A one-dimensional cluster ABC with contact forces

The real line holds one particle A of mass 1, one particle B of mass 1 and a fixed centre C. H = Σpᵢ²/2mᵢ + Σgᵢⱼδ(xᵢ − xⱼ) over three pairs (ħ = 1), where g(AB) = 2, g(AC) = −3 and g(BC) = −2. Is ABC stable, and where is the bottom E of its spectrum?

Decimal bounds, including those on the margin of stability, are rounded outwards (lower ones down, upper ones up). Percentages come from the printed bounds.

A pair of reduced mass μ has the cusp exp(−κ|x|), with κ = −μg: κ(AB) = −2 × 1/2 = −1, κ(AC) = 3 × 1 = 3 and κ(BC) = 2 × 1 = 2. So AC is bound at −½ × 3 × 3 = −9/2 and BC is bound at −½ × 2 × 2 = −2.

Share each particle's kinetic energy equally among its attractive pairs (one for A, one for B), which then have reduced masses μ(AC) = 1 and μ(BC) = 1. Dropping the AB repulsion leaves E ≥ −Σμg²/2 = −13/2 = −6.5000.

Barta: E is at least the least Hψ/ψ of any positive ψ. The product ψ of the three cusps cancels every δ, and decays in each gap at the rate a = Σκ of the pairs spanning it. With vᵢ = −∂ᵢ ln ψ/mᵢ, the three orderings up to reflection have
ordering | a | v | Hψ/ψ = −Σ½mv² | probability
ABC | 2, 5 | −2, −3, 0 | −2 − 9/2 = −13/2 | 1/8
ACB | 2, 1 | −2, 0, 1 | −2 − 1/2 = −5/2 | 5/8
BAC | 1, 5 | −1, −4, 0 | −1/2 − 8 = −17/2 | 1/4
The least value, in BAC, proves E ≥ −17/2 = −8.5000. The probabilities go as 1/Πa, and averaging gives E ≤ −9/2 = −4.5000.

The v need not be a gradient. Squaring ∂ᵢ + mᵢvᵢ proves E ≥ −max Σ½mv² whenever the separation speeds of two neighbours, before and after their exchange, add up to at least −2g: −4 for AB, 6 for AC and 4 for BC. The centre C keeps v = 0. The optimum rounds to this, with v reversed and negated in mirror images.
ordering | v | Σ½mv²
ABC | −1.4, −2.8, 0 | 4.9
ACB | −2.9, 0, 1.2 | 4.925
BAC | −0.5, −3.1, 0 | 4.93
In ACB, for instance, AC has 2.9 + 3.1 = 6 with CAB and CB has 1.2 + 2.8 = 4 with ABC. Hence E ≥ −4.93.

For an upper bound, let the rate in a gap depend freely on the two groups that it separates: a = 2.5 for A–BC, 0.98 for B–AC and 4.5 for C–AB.
ordering | probability | v | Σ½mv² | contacts Σga
ABC | 0.1228 | −2.5, −2, 0 | 5.125 | 5 − 9 = −4
ACB | 0.5639 | −2.5, 0, 0.98 | 3.605 | −7.5 − 1.96 = −9.46
BAC | 0.3133 | −0.98, −3.52, 0 | 6.675 | 1.96 − 13.5 = −11.54
The unrounded entries give E ≤ −4.6874, and sums of 3, 8 and 24 such functions give −4.7307, −4.7792 and −4.7860 (0.35 s).

Against E ≤ −4.7860, relative gaps are 36% for shared kinetic energy, 78% for Barta and 2.9% for the unrounded v, whose bound is −4.9236 (4 ms). Dropping the AB repulsion lowers that to −6.500. Uncertified, the optimum's multipliers (and the trial state) give probability 0.478 (0.527) to ACB, 0.386 (0.354) to BAC and 0.136 (0.119) to ABC, while ⟨δ⟩ is 0.38 (0.51) for AB, 2.77 (2.81) for AC and 1.14 (1.07) for BC.

Thresholds are −9/2 for B + AC, −2 for A + BC and 0 for C + AB. So ABC is stable, by at least 0.2860 and at most 0.4236, against B + AC.